Bound states of a network with eleven attractive vertices and one lead

The wires are AB, BE, EG, FI of length 1; AC, AD, DF, FG, FH, HJ, HK, IL, KM of length 2. A half-infinite lead starts at M. A continuous ψ has the energy ∫ψ′² + Σαψ(vertex)², with α = −3/2 at A, B and M; α = −1 at G, H, K and L; α = −1/2 at C, D, E and I; α = 0 at F and J. Count the levels λ = −κ² below the continuum, and bound them.

Bounds on λ and κ are rounded outwards (lower ones down, upper ones up), and for the supersolution κ coth κℓ is rounded down and κ/sinh κℓ up. Percentages and factors come from the printed bounds, and are rounded up.

For given vertex values, named after the vertices, the least energy is approached with ψ linear on the wires and nearly constant on the leads:

A²/2 + B²/2 + D²/2 + 3E²/2 + 5F²/2 + G²/2 + H²/2 + I² + J²/2 − L²/2 − M² − 2AB − AC − AD − 2BE − DF − 2EG − FG − FH − 2FI − HJ − HK − IL − KM
= (1/2)(J − H)² − (1/2)(L + I)² + (3/2)(I − 2F/3)² − (M + K/2)² + (1/4)(K − 2H)² − (H + F/2)² + (1/2)(B − 2A − 2E)² + (1/2)(D − A − F)² − (1/2)(E + 4A + 2G)² + (19/12)(F − 6A/19 − 6G/19)² + (89/38)(G + 146A/89)² − (41/89)(A + 89C/82)² + (89/164)C².

With five negative squares, there are exactly five negative levels.

Cutting every wire at its midpoint lowers all levels, and forcing ψ = 0 at a vertex's neighbours raises the lowest. Either way, each attractive vertex is left at the centre of a star, whose κ solves one equation.

vertex | cut star | pinned star
A | κ[tanh(κ/2) + 2 tanh(κ)] = 3/2, κ ≤ 0.845 | unbound: Σ1/ℓ = 2 ≥ 3/2
B | κ[2 tanh(κ/2)] = 3/2, κ ≤ 1.307 | unbound: Σ1/ℓ = 2 ≥ 3/2
C | κ[tanh(κ)] = 1/2, κ ≤ 0.772 | unbound: Σ1/ℓ = 1/2 ≥ 1/2
D | κ[2 tanh(κ)] = 1/2, κ ≤ 0.522 | unbound: Σ1/ℓ = 1 ≥ 1/2
E | κ[2 tanh(κ/2)] = 1/2, κ ≤ 0.723 | unbound: Σ1/ℓ = 2 ≥ 1/2
G | κ[tanh(κ/2) + tanh(κ)] = 1, κ ≤ 0.888 | unbound: Σ1/ℓ = 3/2 ≥ 1
H | κ[3 tanh(κ)] = 1, κ ≤ 0.612 | unbound: Σ1/ℓ = 3/2 ≥ 1
I | κ[tanh(κ/2) + tanh(κ)] = 1/2, κ ≤ 0.602 | unbound: Σ1/ℓ = 3/2 ≥ 1/2
K | κ[2 tanh(κ)] = 1, κ ≤ 0.772 | unbound: Σ1/ℓ = 1 ≥ 1
L | κ[tanh(κ)] = 1, κ ≤ 1.2 | κ[coth(2κ)] = 1, κ ≥ 0.957
M | κ[1 + tanh(κ)] = 3/2, κ ≤ 0.88 | κ[1 + coth(2κ)] = 3/2, κ ≥ 0.705

So −1.71 ≤ λ₁ ≤ −0.915.

For given vertex values, the least energy plus κ²∫ψ² is a quadratic form. Its matrix Q has the diagonal α + κ×(leads) + Σκ coth κℓ and the off-diagonals −κ/sinh κℓ. At κ = 1.01, (κ coth κℓ, κ/sinh κℓ) is (1.318, 0.849) for ℓ = 1; (1.046, 0.273) for ℓ = 2. Rounded down and applied to (2, 3, 1, 1, 2, 2, 2, 1, 9, 1, 1, 54, 1), Q gives

A: 1.910×2 − 0.849×3 − 0.273×(1 + 1) = 0.727
B: 1.136×3 − 0.849×(2 + 2) = 0.012
C: 0.546×1 − 0.273×2 = 0
D: 1.592×1 − 0.273×(2 + 2) = 0.5
E: 2.136×2 − 0.849×(3 + 2) = 0.027
F: 4.456×2 − 0.273×(1 + 2 + 1) − 0.849×9 = 0.179
G: 1.364×2 − 0.849×2 − 0.273×2 = 0.484
H: 2.138×1 − 0.273×(2 + 1 + 1) = 1.046
I: 1.864×9 − 0.849×2 − 0.273×54 = 0.336
J: 1.046×1 − 0.273×1 = 0.773
K: 1.092×1 − 0.273×(1 + 1) = 0.546
L: 0.046×54 − 0.273×9 = 0.027
M: 0.556×1 − 0.273×1 = 0.283

Such a positive vector with no negative row (a supersolution) makes Q positive semidefinite, so λ₁ ≥ −1.0201. In general Q has one negative pivot for each level below −κ². Take the pivots from A to M.

At κ = 1.008 they are 1.91, 0.758, 0.486, 1.52, 1.13, 4.40, 0.706, 2.12, 1.69, 1.01, 1.05, 0.00026, 0.481, and at 1.007 the negative one is L's −0.00077, so −1.0161 ≤ λ₁ ≤ −1.0140.
At κ = 0.929 they are 1.72, 0.606, 0.387, 1.34, 0.626, 4.13, 0.0057, 1.77, 0.344, 0.910, 0.880, −0.291, 0.306, and at 0.928 the negative ones are G's −0.014 and L's −0.069, so −0.8631 ≤ λ₂ ≤ −0.8611.
At κ = 0.802 they are 1.44, 0.350, 0.166, 0.787, −3.96, 3.74, 1.27, 1.58, 1.35, 0.798, 0.661, −0.214, 0.00066, and at 0.801 the negative ones are E's −4.1, L's −0.22 and M's −0.0020, so −0.6433 ≤ λ₃ ≤ −0.6416.
At κ = 0.504 they are 0.901, −0.354, 0.535, 0.929, 1.33, 2.85, 0.016, 0.784, 0.019, −2.44, 1.15, −0.391, 0.183, and at 0.503 the negative ones are B's −0.36, I's −0.33, L's −0.41 and M's −0.36, so −0.2541 ≤ λ₄ ≤ −0.2530.
At κ = 0.388 they are 0.743, −0.681, 0.340, 0.762, 0.783, 2.54, −0.598, 0.713, 0.752, 0.294, −0.421, −0.651, 0.0012, and at 0.387 the negative ones are B's −0.68, G's −0.61, K's −0.43, L's −0.65 and M's −0.0070, so −0.15055 ≤ λ₅ ≤ −0.14976.

Against those upper bounds, κ² of the deepest cut stars overstates the binding energies by at most 69%, 68%, 23%, a factor of 3.1 and a factor of 4.8, and the supersolution, with κ set just above the numerical ground state's, overstates the first by at most 0.61%.

With R the inverse of the zero-energy form's matrix, changing one α by −1/Rᵥᵥ makes that form singular, and a level passes through zero.

vertex | α | Rᵥᵥ | the count becomes
A | −3/2 | 0 | 5 for every α
B | −3/2 | 74/89 | 6 for α < −100/37 ≈ −2.70
C | −1/2 | 164/89 | 6 for α < −171/164 ≈ −1.04
D | −1/2 | 238/89 | 6 for α < −104/119 ≈ −0.874
E | −1/2 | −26/89 | 4 for α ≥ 38/13 ≈ 2.92
F | 0 | 60/89 | 6 for α < −89/60 ≈ −1.48
G | −1 | 38/89 | 6 for α < −127/38 ≈ −3.34
H | −1 | −74/89 | 4 for α ≥ 15/74 ≈ 0.203
I | −1/2 | 86/89 | 6 for α < −66/43 ≈ −1.53
J | 0 | 104/89 | 6 for α < −89/104 ≈ −0.856
K | −1 | 60/89 | 6 for α < −149/60 ≈ −2.48
L | −1 | −92/89 | 4 for α ≥ −3/92 ≈ −0.0326
M | −3/2 | −74/89 | 4 for α ≥ −11/37 ≈ −0.297